Ground state of 14 particles with the inverse-cube repulsion 1/r³ on a sphere under gravity

14 identical classical particles lie on the sphere ρ² + z² = 1, each with the energy U = 5(1 + z) (ρ is the distance from the z axis). Each of the 91 pairs adds v = 1/r³, with r the straight-line distance. Enclose the lowest energy E₀ over all configurations.

Bounds are rounded outwards (lower ones down, upper ones up). Gaps come from the printed bounds.

The tangent in r² at r = 1.47 gives v ≥ 0.78702 − 0.21853r² (rounded outwards). All points lie in a ball of squared radius 1, so Σ_pairs r² ≤ 196, while U ≥ 0, and E₀ ≥ 28.7.

The best of 600 numerical descents (point group Cs), with its particles grouped by place on the meridian, and with distances and energies from the unrounded positions:
particles | ρ | z | azimuths φ (°) | nearest r | ΣU | Σv within
1 | 0.531 | 0.848 | 180 | 1.063 | 9.238 | 0
3 | 0.87 to 0.94 | 0.35 to 0.48 | 0 68 292 | 0.95 to 0.98 | 20.951 | 2.046
3 | 0.99 to 1 | −0.11 to 0.05 | 125 180 235 | 0.9 to 0.92 | 14.998 | 2.708
2 | 0.916 | −0.402 | 27 333 | 0.811 | 5.978 | 1.762
2 | 0.823 | −0.569 | 81 279 | 0.792 | 4.315 | 0.233
2 | 0.649 | −0.761 | 143 217 | 0.789 | 2.393 | 2.033
1 | 0.246 | −0.969 | 0 | 0.882 | 0.153 | 0
Pairs between rows add 47.815. The total, verified and rounded up, gives E₀ ≤ 114.63.

Let K(x, x′) = Σ_m K_m(s, s′) cos m(φ − φ′), s being the place on the meridian. If each K_m is a positive semidefinite form in a few functions of s, then Σ_ij K, with i = j included, is a sum of squares. Subtracting it and sharing the one-body terms among the pairs gives E₀ ≥ 91 min [v − 2K(x, x′) + W(x) + W(x′)] with W = [U − K(x, x)]/13. With functions adapted to the trial configuration above, a semidefinite program picks K at sampled positions, and the minimum is then bounded rigorously on small cells that cover all positions. Its dual, the relaxed optimum, is a pair distribution that no configuration need have. The table gives its (uncertified) particle count and mean z in zones cut midway between the rows above, omitting zones with under 0.01 and merging neighbours whose means nearly coincide. Gaps are relative to 14a|v′(a)| = 59.4, with a = 0.891 the median nearest distance.
functions for m = 0, 1, … | relaxed optimum | lower bound | gap | seconds
4 2 1 | 0.26 at 0.89, 2.33 at 0.43, 0.71 at −0.02, 7.85 at −0.51, 1.89 at −0.77, 0.96 at −0.96 | 94.0 | 35% | 6.3
5 3 2 1 | 0.63 at 0.88, 1.47 at 0.44, 4.39 at −0.03, 1.9 at −0.35, 1.9 at −0.58, 2.43 at −0.79, 1.28 at −0.96 | 105.98 | 15% | 6.2
7 5 3 3 2 1 | 1.23 at 0.79, 1.87 at 0.41, 4.81 at −0.09, 1.03 at −0.36, 0.68 at −0.63, 3.68 at −0.8, 0.7 at −0.92 | 111.42 | 5.4% | 6.9
10 8 6 5 4 3 2 2 | 0.43 at 0.75, 3.78 at 0.5, 3.32 at −0.13, 2.22 at −0.38, 1.05 at −0.57, 1.78 at −0.81, 1.42 at −0.91 | 114.14 | 0.82% | 8.6
13 11 9 8 7 6 5 4 3 3 2 | 0.54 at 0.78, 3.49 at 0.49, 3.04 at −0.08, 2.67 at −0.36, 1.22 at −0.6, 1.83 at −0.82, 1.21 at −0.91 | 114.23 | 0.67% | 13

Of the best kernel's gap of 0.40 (with shares from unrounded values), 26% is the trial's Σ_ij K, led by m = 0 (12%) and m = 1 (11%). Passing from sampled positions to whole cells loses 16%, and the rest is pairs above the minimum.

The number n of particles with z > cos(π/4) ≈ 0.707 is 1 in the trial and 0.48 in the best kernel's relaxed optimum. Adding up the table's zones by their means would give 0.54, but the cut runs through a zone. Once n is fixed, pairs with two, one or no particles there can have separate minima. For n = 1 a new kernel gives 13 × 1.25581 + 78 × 1.25527 ≥ 114.23. One more kernel is made for n = 0 and one for n = 2 to 14 together (40 s in all), and each n takes the best bound from any kernel, the earlier ones included:
n | E, at least
0 to 1 | 114.23
2 | 114.24
3 | 114.29
4 | 114.33
5 | 114.37
6 | 114.41
7 | 114.45
8 | 114.49
9 | 114.53
10 | 114.57
11 | 114.60
12 to 14 | 114.64
Bounds above 114.63 rule out all but n = 0 to 11 for a ground state. In all, 114.23 ≤ E₀ ≤ 114.63, a gap of 0.67% against the tangent's 145%.